H, 2 bohr off the centre of a cavity of radius 10, m = 1: a two-sided bound from Temple's inequality, and the terms that raise the lower bound

An electron moves at distance a from a nucleus A of charge 1, fixed on the z axis at z = −1. Its distance from the point B on that axis at z = 1 is b, and a hard wall confines it to b ≤ 10. E is the lowest level with angular momentum 1 about the z axis. In atomic units
  H = −∇²/2 + V, with V = −1/a.
The task is to bound E from both sides, without a basis set. Proved bounds are rounded outwards at each step, starting from unrounded values. The window and the final percentages come from the printed energies, and a number after “at most” is rounded up.

The configurations are |a − b| ≤ 2 ≤ a + b with b ≤ 10. Let c = (a² + b² − 4)/(2ab), the cosine of the angle between the directions to A and B. The lowest state is unique and has no nodes beyond those that its symmetry forces, so it is χ times a function of a and b, where χ = x + iy. As ∇²χ = 0, ∇²(χf) = χΔf, where Δf = ∇²f + 2∇χ·∇f/χ. Then
  |∇a|² = 1, |∇b|² = 1, ∇a·∇b = c, Δa = 4/a, Δb = 4/b.

Let E₁ be the next level among states of this form, or the start of their continuum if there is none. On these states (H − E)(H − E₁) ≥ 0, as no level lies between. For a trial state with mean ⟨H⟩ < E₁ and variance σ² = ⟨H²⟩ − ⟨H⟩², that gives
  ⟨H⟩ − σ²/(E₁ − ⟨H⟩) ≤ E ≤ ⟨H⟩ (Temple's inequality).
E₁ may be replaced by a proved lower bound that is still above ⟨H⟩, but not by a variational estimate, which is too high. So first bound E₁ from below.

Share the kinetic energy between K = −κ∇²/2 − 1/a and L = −η²∇²/2, with κ + η² = 1.
Take K first, without the wall. This is hydrogen-like, with levels −1/(2κn²), and among all states with this angular momentum about the axis there is one with n = 2 below those with n = 3. So its two lowest levels are at least K₀ = −1/(8κ) and K₁ = −1/(18κ).
Now take L. The kinetic energy's levels are η²j²/200, where for the two lowest of this symmetry j is the first zero of the Bessel function of order 3/2 (j² > 20.19) or 5/2 (j² > 33.21). So its two lowest levels are at least L₀ = 0.1009η² and L₁ = 0.166η².
By Weyl's inequality, E₁ is at least K₁ + L₀ and at least K₀ + L₁. Scan η from 0 to 0.95 in steps of 0.05. Some of the results, including the best, are:
  η | K₁ + L₀ | K₀ + L₁
  0 | −0.056 | −0.125
  0.3 | −0.052 | −0.123
  0.6 | −0.051 | −0.136
  0.9 | −0.211 | −0.524
  0.5 | −0.049 | −0.126
The best is η = 0.5, which proves E₁ ≥ −0.049.

So use E₁ ≥ −0.049. Now take ψ = χwP exp(−S), where w = 100 − b² vanishes on the wall. For any function g,
  H(χg exp(−S)) = χ(Wg + ∇S·∇g − Δg/2) exp(−S), with W = V + ΔS/2 − |∇S|²/2.
The variance is the mean square of Hψ/ψ − ⟨H⟩, the deviation of the local energy. Each round shows how much of it lies in a few regions, but chooses its term by scanning a fixed list of 10 terms for P and 2 for S. A constant in a denominator is tried at two values, and the better is used. Terms are ranked by the lower bound that they give. The best term, one of the next four, the one with the lowest ⟨H⟩ and a few drawn at random are shortlisted and optimized more thoroughly, and the best of them is kept. A large variational calculation, which is no part of the proof, is done first to set the regions and the constants, to measure gains and to judge when to stop.
The tables below are only computed. Those of the shortlists use unrounded values, and leave out near-ties with the best. For each state that is kept, P is optimized again after S is rounded, and ⟨H⟩ and σ² are enclosed by quadrature with rigorous error bounds.

Start with S = 0.45a and P = 1.
Then ⟨H⟩ ≈ −0.115787 and σ² ≤ 4.05×10⁻⁴. Temple's correction is at most 4.05×10⁻⁴/0.0667 ≤ 0.00608, which proves −0.12187 ≤ E ≤ −0.11578.

Round 1. The variance in a few regions, which may overlap, is:
  region | probability | share of σ² | mean deviation there
  a < 2.1 | 8% | 12% | −0.012
  a > 6.8 | 6% | 57% | −0.037
  b > 7.1 | 5% | 63% | −0.052
With all the parameters optimized again for each shortlisted term:
  term | its coefficient | ⟨H⟩ | σ² | lower bound
  1/(2 + a) in P | 1.7 | −0.1163316 | 2.42×10⁻⁴ | −0.11993
  a²b² in P | 0.00011 | −0.1168181 | 8.33×10⁻⁵ | −0.118046
  a² in S | −0.011 | −0.1164162 | 1.01×10⁻⁴ | −0.117913
  b² in S | −0.011 | −0.1171847 | 1.46×10⁻⁵ | −0.117399
Keep b² in S. Rounded, S = 0.507a − 0.0108b² and P = 1.
Then ⟨H⟩ ≈ −0.1171834 and σ² ≤ 1.48×10⁻⁵. Temple's correction is at most 1.48×10⁻⁵/0.0681 ≤ 2.18×10⁻⁴, which proves −0.117402 ≤ E ≤ −0.117183.

Round 2. The variance in a few regions, which may overlap, is:
  region | probability | share of σ² | mean deviation there
  a < 2.1 | 8% | 6% | −0.0011
  a > 6.8 | 8% | 38% | 0.0017
  b > 7.1 | 8% | 39% | 0.0019
With all the parameters optimized again for each shortlisted term:
  term | its coefficient | ⟨H⟩ | σ² | lower bound
  a⁴ in P | 0.000018 | −0.11720616 | 5.60×10⁻⁶ | −0.1172883
  b⁴ in P | 0.000023 | −0.11722431 | 7.41×10⁻⁷ | −0.1172352
  ab⁴ in P | 0.0000017 | −0.11722400 | 7.15×10⁻⁷ | −0.1172345
  a² in S | −0.0022 | −0.11718770 | 1.27×10⁻⁵ | −0.117374
Keep ab⁴ in P, although b⁴ in P gives a lower ⟨H⟩. Rounded, S = 0.5a − 0.0087b² and P = 1 + 0.00000166ab⁴.
Then ⟨H⟩ ≈ −0.11722398 and σ² ≤ 7.25×10⁻⁷. Temple's correction is at most 7.25×10⁻⁷/0.0682 ≤ 1.07×10⁻⁵, which proves −0.1172347 ≤ E ≤ −0.1172239.

Round 3. The variance in a few regions, which may overlap, is:
  region | probability | share of σ² | mean deviation there
  a < 2.1 | 8% | 2% | −0.00004
  a > 6.8 | 8% | 50% | 0.0004
  b > 7.1 | 8% | 63% | −0.0001
With all the parameters optimized again for each shortlisted term:
  term | its coefficient | ⟨H⟩ | σ² | lower bound
  b⁴ in P | 0.000011 | −0.11722461 | 4.88×10⁻⁷ | −0.1172318
  a² in S | 0.00033 | −0.11722421 | 6.70×10⁻⁷ | −0.1172340
  a in P | 0.033 | −0.11722433 | 5.48×10⁻⁷ | −0.1172324
Keep b⁴ in P. Rounded, S = 0.499a − 0.0083b² and P = 1 + 0.000001ab⁴ + 0.00001b⁴.
Then ⟨H⟩ ≈ −0.117224485 and σ² ≤ 5.02×10⁻⁷. Temple's correction is at most 5.02×10⁻⁷/0.0682 ≤ 7.37×10⁻⁶, which proves −0.11723186 ≤ E ≤ −0.11722448.

Round 4. The variance in a few regions, which may overlap, is:
  region | probability | share of σ² | mean deviation there
  a < 2.1 | 8% | 8% | −0.00003
  a > 6.8 | 8% | 53% | 0.0007
  b > 7.1 | 8% | 59% | 0.0005
With all the parameters optimized again for each shortlisted term:
  term | its coefficient | ⟨H⟩ | σ² | lower bound
  a³ in P | −0.000058 | −0.117224168 | 3.91×10⁻⁷ | −0.11722990
  1/(10 + a) in P | −0.47 | −0.117224804 | 4.55×10⁻⁷ | −0.11723148
  a²b² in P | −0.000012 | −0.117224881 | 2.75×10⁻⁷ | −0.11722891
  b² in P | −0.0041 | −0.117225276 | 2.62×10⁻⁷ | −0.11722912
  a² in P | −0.00050 | −0.117224430 | 4.30×10⁻⁷ | −0.11723074
Keep a²b² in P, although b² in P gives a lower ⟨H⟩. Rounded, S = 0.4997a − 0.0085b² and P = 1 + 0.0000015ab⁴ + 0.000014b⁴ − 0.000012a²b².
Then ⟨H⟩ ≈ −0.117224884 and σ² ≤ 2.77×10⁻⁷. Temple's correction is at most 2.77×10⁻⁷/0.0682 ≤ 4.07×10⁻⁶, which proves −0.11722896 ≤ E ≤ −0.11722488.

Round 5. The variance in a few regions, which may overlap, is:
  region | probability | share of σ² | mean deviation there
  a < 2.1 | 8% | 7% | within ±0.000005
  a > 6.8 | 8% | 52% | −0.0003
  b > 7.1 | 8% | 44% | within ±0.00005
With all the parameters optimized again for each shortlisted term:
  term | its coefficient | ⟨H⟩ | σ² | lower bound
  a² in S | no gain (meaning under about 1% of what is left to gain)
  a³ in P | 0.000057 | −0.117225415 | 2.20×10⁻⁷ | −0.11722865
  a⁴ in P | 0.000025 | −0.117225963 | 6.51×10⁻⁸ | −0.11722692
  a² in P | no gain
Keep a⁴ in P. Rounded, S = 0.4995a − 0.0084b² and P = 1 + 0.00000156ab⁴ + 0.000035b⁴ − 0.000058a²b² + 0.000025a⁴.
Then ⟨H⟩ ≈ −0.1172259647 and σ² ≤ 6.58×10⁻⁸. Temple's correction is at most 6.58×10⁻⁸/0.0682 ≤ 9.65×10⁻⁷, which proves −0.117226930 ≤ E ≤ −0.117225964.

Round 6. The variance in a few regions, which may overlap, is:
  region | probability | share of σ² | mean deviation there
  a < 2.1 | 8% | 16% | within ±0.000005
  a > 6.8 | 8% | 45% | −0.00017
  b > 7.1 | 8% | 42% | 0.00001
With all the parameters optimized again for each shortlisted term:
  term | its coefficient | ⟨H⟩ | σ² | lower bound
  a in P | no gain
  a² in P | 0.00011 | −0.117226057 | 5.64×10⁻⁸ | −0.11722688
  1/(10 + a) in P | 0.12 | −0.117226025 | 5.99×10⁻⁸ | −0.11722690
  b²/(2 + a) in P | 0.00098 | −0.117225950 | 5.70×10⁻⁸ | −0.11722679
  b² in P | −0.0022 | −0.117226084 | 4.62×10⁻⁸ | −0.11722676
Keep b² in P. Rounded, S = 0.4994a − 0.01b² and P = 1 + 0.00000072ab⁴ + 0.0000372b⁴ − 0.0000518a²b² + 0.0000242a⁴ − 0.00169b².
Then ⟨H⟩ ≈ −0.1172260663 and σ² ≤ 4.84×10⁻⁸. Temple's correction is at most 4.84×10⁻⁸/0.0682 ≤ 7.10×10⁻⁷, which proves −0.117226777 ≤ E ≤ −0.117226066.
In one more round, the computed lower bound comes within the search's tolerance of the large calculation's E, and the search stops without proving it.

The window is 7.1×10⁻⁷ wide. The large variational calculation gives E ≈ −0.117226160 and E₁ ≤ −0.007 (computed). So 87% of the window lies below E, and a better bound on E₁ could cut Temple's correction by at most 39%.